Building a superpotential for a Woods–Saxon well, one function at a time

In the continuum in three dimensions, H = −21∇² + V(r), in MeV and fm, with V(r) = −50/(1 + e^((r − 7)/0.5)). Bound the lowest level E with ℓ = 0 and with ℓ = 1 by factorizing H. Errors are relative to the binding energy.

Bounds are rounded outwards (lower ones down, upper ones up). Errors come from the printed numbers, unless stated otherwise.

For ℓ = 0 and any φ(r), let A = d/dr − 1/r + φ. On reduced radial functions H = 21A†A + L, where L = V + 21(φ′ + 2φ/r − φ²), so E ≥ inf L (Barta), as A†A ≥ 0. If the solution of Au = 0 has a finite norm and energy, it gives the upper bound ⟨L⟩. Maximizing inf L is a convex problem. Of 27 candidate terms, each step adds the one that does best and can be rounded and proved in interval arithmetic, with near ties going to the shorter formula. A few of the others, picked by rank, are compared with it, using unrounded and uncertified optima. The tables give each step's bounds, L at a few radii, and the time to round and prove the lower bound. Errors are measured from the middle of the node count's interval.

1. Alone, r/√(100 + r²) leaves an error of 4.5%. Using r/(100 + r²) instead would make it 1.1 times as large, and using r e^(−0.01r²) instead would make it 1.2 times as large. With φ = 0.7r/√(100 + r²), L = −50/(1 + e^(2r − 14)) + 44.1/√(100 + r²) − 10.29r²/(100 + r²) − 14.7r²/(100 + r²)^(3/2) ≥ −47.7, tightest at r ≈ 4.6. Here u = r exp(−0.7√(100 + r²)).
2. Adding r e^(−0.04r²) removes 39% of the error. That gain would be 91% as large with r/√(25 + r²), under 1% with 1/√r and under 1% with a constant. With φ = 1.2r/√(100 + r²) − 0.07r e^(−0.04r²), L = −50/(1 + e^(2r − 14)) − 4.41e^(−0.04r²) + 0.1176r²e^(−0.04r²) + 75.6/√(100 + r²) − 0.1029r²e^(−0.08r²) + 3.528r²e^(−0.04r²)/√(100 + r²) − 30.24r²/(100 + r²) − 25.2r²/(100 + r²)^(3/2) ≥ −46.9, tightest at r ≈ 0 and 5.0. Here u = r exp(−1.2√(100 + r²) − 0.875e^(−0.04r²)).
3. Adding r/(25 + r²) removes 44% of the error. That gain would be 84% as large with r/√(4 + r²), 55% with e^(−0.1r) and 34% with 1/r. With φ = −0.6r/√(100 + r²) − 0.6r e^(−0.04r²) + 18.53r/(25 + r²), φ′ = −60/(100 + r²)^(3/2) + (0.048r² − 0.6)e^(−0.04r²) − 18.53(5 + r)(r − 5)/(25 + r²)² and L ≥ −46.36, tightest at r ≈ 2.4 and 5.4.

A validated node count gives −45.664 < E < −45.663.
step | lower | error | upper | error | L(0.6) | L(2.1) | L(3.5) | L(5) | L(7) | time
1 | −47.7 | 4.5% | −40.9 | 10% | −45.6 | −46.2 | −47.1 | −47.5 | −25.2 | 20 ms
2 | −46.9 | 2.7% | −44.4 | 2.8% | −46.8 | −46.3 | −46.2 | −46.8 | −27.3 | 50 ms
3 | −46.36 | 1.5% | u ∉ L² | – | −45.12 | −46.31 | −45.90 | −46.19 | −31.34 | 70 ms

Refitting without one term multiplies the final unrounded error by 1.0 (r/√(100 + r²)), 1.9 (r e^(−0.04r²)) and 1.7 (r/(25 + r²)). At step 3 the dual optimum (uncertified), the lowest-energy distribution that these terms can't rule out, puts probabilities 0.535 and 0.465 at r ≈ 2.45 and 5.28. Its ⟨r⟩ ≈ 3.77 and ⟨V⟩ ≈ −49.3 compare with the true 3.53 and −49.2.

For ℓ = 1, L = V + 21(φ′ + 4φ/r − φ²).

1. Alone, r/√(100 + r²) leaves an error of 7.2%. Using r/(100 + r²) instead would make it 1.1 times as large, and using r e^(−0.1r) instead would make it 1.2 times as large. With φ = r/√(100 + r²), L = −50/(1 + e^(2r − 14)) + 105/√(100 + r²) − 21r²/(100 + r²) − 21r²/(100 + r²)^(3/2) ≥ −44.3, tightest at r ≈ 5.0. Here u = r² exp(−√(100 + r²)).
2. Adding r e^(−0.04r²) removes 34% of the error. That gain would be 65% as large with r/√(25 + r²). With φ = 1.4r/√(100 + r²) − 0.075r e^(−0.04r²), L = −50/(1 + e^(2r − 14)) − 7.875e^(−0.04r²) + 0.126r²e^(−0.04r²) + 147/√(100 + r²) − 0.118125r²e^(−0.08r²) + 4.41r²e^(−0.04r²)/√(100 + r²) − 41.16r²/(100 + r²) − 29.4r²/(100 + r²)^(3/2) ≥ −43.3, tightest at r ≈ 0 and 5.1. Here u = r² exp(−1.4√(100 + r²) − 0.9375e^(−0.04r²)).
3. Adding r/(25 + r²) removes 45% of the error. That gain would be 88% as large with r/√(4 + r²). With φ = −1.4r/√(100 + r²) − 0.8r e^(−0.04r²) + 26.45r/(25 + r²), φ′ = −140/(100 + r²)^(3/2) + (0.064r² − 0.8)e^(−0.04r²) − 26.45(5 + r)(r − 5)/(25 + r²)² and L ≥ −42.4, tightest at r ≈ 2.9 and 5.4.

A validated node count gives −41.32 < E < −41.31.
step | lower | error | upper | error | L(1) | L(3) | L(4.2) | L(5.5) | L(7) | time
1 | −44.3 | 7.2% | −36.9 | 11% | −39.8 | −41.8 | −43.6 | −43.7 | −23.9 | 20 ms
2 | −43.3 | 4.8% | −39.4 | 4.6% | −42.9 | −42.1 | −42.6 | −42.9 | −25.1 | 60 ms
3 | −42.4 | 2.6% | u ∉ L² | – | −39.1 | −42.3 | −41.8 | −42.3 | −28.6 | 0.1 s

These factorizations alone put the excitation energy between 2.0 and 7.0.